Spectral gap of a quantum graph with 13 vertices and 19 wires

The wires are AB, AC, AD, AI, BE, BH, CE, EJ, FG, FK, GI, IM of length 1; BJ, CD, DE, EF, EH, GJ, HL of length 3. The Hamiltonian is −d²/dx², with ψ continuous and outgoing slopes that add up to zero at each vertex, so λ₁ = 0. Bound the gap λ₂. How far does it fall when a wire is cut at its midpoint?

Bounds are rounded outwards (lower ones down, upper ones up). Percentages and ratios come from the printed bounds.

Cutting FK, HL or IM disconnects the graph, so rearrangement compares it only with an interval of the same length 33 (Nicaise): λ₂ ≥ π²/1089 ≥ 0.00906.

From above, take ψ linear on each wire, with A = −1, B = 1, C = −1, D = −1, E = 0, F = −4, G = −3, H = 5, I = −3, J = −1, K = −4, L = 12, M = −3.

wire | ℓ | ∫ψ′² | ∫ψ | ∫ψ²
AB | 1 | 4 | 0 | 1/3
AC | 1 | 0 | −1 | 1
AD | 1 | 0 | −1 | 1
AI | 1 | 4 | −2 | 13/3
BE | 1 | 1 | 1/2 | 1/3
BH | 1 | 16 | 3 | 31/3
BJ | 3 | 4/3 | 0 | 1
CD | 3 | 0 | −3 | 3
CE | 1 | 1 | −1/2 | 1/3
DE | 3 | 1/3 | −3/2 | 1
EF | 3 | 16/3 | −6 | 16
EH | 3 | 25/3 | 15/2 | 25
EJ | 1 | 1 | −1/2 | 1/3
FG | 1 | 1 | −7/2 | 37/3
FK | 1 | 0 | −4 | 16
GI | 1 | 0 | −3 | 9
GJ | 3 | 4/3 | −6 | 13
HL | 3 | 49/3 | 51/2 | 229
IM | 1 | 0 | −3 | 9
all | 33 | 61 | 3/2 | 1057/3

With its mean removed, λ₂ ≤ 61/(1057/3 − (3/2)²/33) = 8052/46499 ≤ 0.1732.

On all such functions, ∫ψ′² − 0.15∫ψ² has the diagonal (3.8, 3.033, 2.083, 1.317, 3.4, 2.083, 2.083, 1.317, 2.85, 1.317, 0.95, 0.1833, 0.95) and the off-diagonals −1.025 for ℓ = 1 and −0.4083 for ℓ = 3. Of its pivots 3.80, 2.76, 1.78, 0.727, 1.03, 1.92, 1.54, −0.282, 6.75, 3.65, 0.352, 0.067, 0.339, one is negative, so these functions' gap exceeds 0.15. The rest of a general ψ vanishes at the vertices, adds its energy without a cross term, and costs at least π²/9. By Cauchy–Schwarz, 1/λ₂ ≤ 1/0.15 + 9/π², so λ₂ ≥ 0.1319. Dividing the wires into equal elements, the same two arguments give:

length | nodes | lower | upper | width/upper | time
1 | 27 | 0.1518 | 0.1543 | 1.6% | 2 ms
1/2 | 60 | 0.15218 | 0.15278 | 0.39% | 3 ms
1/4 | 126 | 0.15226 | 0.15242 | 0.10% | 10 ms
1/8 | 258 | 0.152283 | 0.152321 | 0.025% | 50 ms

On a wire of length ℓ, a solution of energy k² is fixed by its end values, which allows an exact count. The number of levels below k² is Σ⌊kℓ/π⌋ plus the number of negative Gaussian pivots of the vertex matrix with diagonal Σ cot kℓ and off-diagonals −1/sin kℓ.

Here every kℓ is below π, so only the pivots count.

k | pivots, A to M | count
0.39024 | 9.72, 7.01, 4.50, 1.72, 1.92, 4.67, 3.81, −2.65, 9.96, 7.31, 0.835, 0.073, 0.00040 | 1
0.39025 | 9.72, 7.01, 4.50, 1.72, 1.92, 4.67, 3.81, −2.66, 9.96, 7.31, 0.835, 0.073, −0.00068 | 2

The count alone gives 0.1522872 ≤ λ₂ ≤ 0.1522951, and its lower bound is 17 times the first one.

A cut only removes a constraint, so it cannot raise λ₂. The same count is repeated for each wire that lies on a loop.

cut | trial ψ at its vertices | new λ₂ ≥ | new λ₂ ≤ | change of midpoint
EH | 0, 5 | 0.11848 | 0.11849 | −22%
BH | 1, 5 | 0.069270 | 0.069271 | −55%
EF | 0, −4 | 0.11337 | 0.11338 | −26%
AB | −1, 1 | 0.12401 | 0.12402 | −19%
AI | −1, −3 | 0.095789 | 0.095790 | −37%
BJ | 1, −1 | 0.14493 | 0.14494 | −4.8%
GJ | −3, −1 | 0.13499 | 0.13500 | −11%
BE | 1, 0 | 0.14284 | 0.14285 | −6.2%
CE | −1, 0 | 0.14841 | 0.14842 | −2.5%
DE | −1, 0 | 0.15053 | 0.15054 | −1.2%
EJ | 0, −1 | 0.14308 | 0.14309 | −6.0%
FG | −4, −3 | 0.12363 | 0.12364 | −19%
AC | −1, −1 | 0.15222 | 0.15223 | −0.04%
AD | −1, −1 | 0.15145 | 0.15146 | −0.55%
CD | −1, −1 | 0.15212 | 0.15213 | −0.11%
GI | −3, −3 | 0.12383 | 0.12384 | −19%

Among these, the largest fall is 55%, for BH.